Lower bounds from spin-reflection positivity for a ring of 10 sites in the extended Hubbard model

The 10 sites have one orbital each, and the 10 bonds are 1–2–…–10 and 1–10. The Hamiltonian is H = −t Σ hᵢⱼ + U Σ nᵢ↑nᵢ↓ + V Σ (nᵢ − 1)(nⱼ − 1), where hᵢⱼ = Σσ (c†ᵢσ cⱼσ + h.c.) hops along a bond. Here t = 1, U = 3 and V = 0.5 on the bonds, so energies are in units of t.

E(M) is the lowest energy of this finite lattice model with 10 electrons and Sᶻ = M, that is, with total spin at least M. We certify these energies and the spin gap.

Bounds are rounded outwards (lower ones down, upper ones up, after a tiny safety margin that can shift even round values), unless marked ≈. Differences and percentages come from the printed numbers.

Sites 1, 3, 5, 7 and 9 form one sublattice, against five in the other, and we start from half the difference, M = 0. Exchange particles and holes for the down spins, with a sign on one sublattice. A state becomes a 252×252 matrix W, indexed by the occupations a of five up electrons and b of five down holes. H acts as L(W) = TW + WT + D∘W, where T is the spinless hopping, ∘ multiplies entries, and D(a, b) = ½Σᵢⱼ Vᵢⱼ(aᵢ − bᵢ)(aⱼ − bⱼ) with Vᵢᵢ = 3. Moving one electron from site 1 to 2 costs D = 3 − 0.5 = 2.5. The matrix V has no eigenvalue below 1.99, so the cross term −a·Vb is minus a Gram matrix.

Replacing a Hermitian W by |W| can't raise that term and changes no other, so some lowest state has W₀ ⪰ 0 (Lieb). If W ≻ 0 and L(W) ⪰ eW, then E(0) tr(W₀W) = tr(W₀L(W)) ≥ e tr(W₀W). This matrix form of Barta's bound needs only 252×252 factorizations for 63,504 amplitudes. The one-electron levels are ±2, ±1.618 (twice) and ±0.618 (twice). W = 1 has L(W) = 2T, so the lowest five give e ≈ 2×(−6.472) = −12.944. The best determinant found gives −6.72313 and a converged Lanczos vector −7.66743. Errors below are measured from the latter, as shares of the correlation energy between the two, 0.94430.

The matrix exp(−βT) is a projected spin-density-wave state, and multiplying its entries by exp(−gD), a Jastrow factor, keeps it positive. With tr W² = 1 and δ = 10⁻⁷ added to the diagonal, the largest e and the Rayleigh quotient bracket E(0) (a dash is below −100):

β | g = 0 | g = 0.05 | g = 0.1 | g = 0.2 | g = 0.3
0.3 | [−9.7, −5.0] | [−9.9, −4.6] | [−10.2, −4.2] | [−10.7, −3.4] | [−11.1, −2.8]
0.5 | [−8.8, −6.4] | [−8.9, −6.2] | [−9.1, −5.8] | [−9.7, −5.1] | [−10.2, −4.2]
0.7 | [−25, −6.98] | [−9.9, −6.95] | [−8.45, −6.79] | [−9.0, −6.1] | [−9.6, −5.3]
1.5 | [–, −6.86] | [−46, −7.26] | [−19, −7.50] | [−8.35, −7.56] | [−8.57, −7.11]
3 | [–, −6.5] | [−61, −7.00] | [−31, −7.32] | [−17.7, −7.56] | [−13.1, −7.32]
10 | [–, −6.4] | [–, −6.94] | [−56, −7.26] | [−33, −7.52] | [−23, −7.30]

The best lower bound here, at β = 1.5 and g = 0.2, errs by 72%, and the best upper bound, at β = 3 and g = 0.2, by 11%. The latter state's own lower bound is worse than that of W = 1. Lanczos vectors grown from W = 1 needn't be positive, so δ is tuned for their lower bounds.

steps | least eigenvalue of W | δ | E(0) ≥ | error | E(0) ≤ | error
4 | −0.04 | 0.1 | −9.56 | 200% | −6.373 | 137%
8 | −0.006 | 0.1 | −8.58 | 97% | −7.604 | 6.7%
12 | −6×10⁻⁴ | 0.01 | −8.23 | 60% | −7.6660 | 0.15%
16 | −2×10⁻⁵ | 0.001 | −7.715 | 5.0% | −7.66740 | 0.0032%

After 50 Lanczos steps, W's eigenvalues begin 0.859, 0.284, 0.144, 0.144 and 0.130. With δ = 10⁻⁷ it proves −7.66745 ≤ E(0) ≤ −7.66743, in 0.2 s. Other sectors go the same way.

M | size of W | free electrons | E(M) ≥ | E(M) ≤ | E(M) − E(M − 1)
0 | 252 | −12.944 | −7.6675 | −7.6674 | –
1 | 210 | −11.708 | −7.0469 | −7.0468 | [0.6205, 0.6207]
2 | 120 | −10.472 | −5.9921 | −5.9920 | [1.0547, 1.0549]
3 | 45 | −7.236 | −4.1831 | −4.1830 | [1.8089, 1.8091]
4 | 10 | −4.000 | −2.1608 | −2.1607 | [2.0222, 2.0224]
5 | 1 | 0.000 | 0.0000 | 0.0000 | [2.1607, 2.1608]

So the ground state is a singlet, and the lowest state of higher spin is 0.6205 to 0.6207 above it, against 1.236 for free electrons.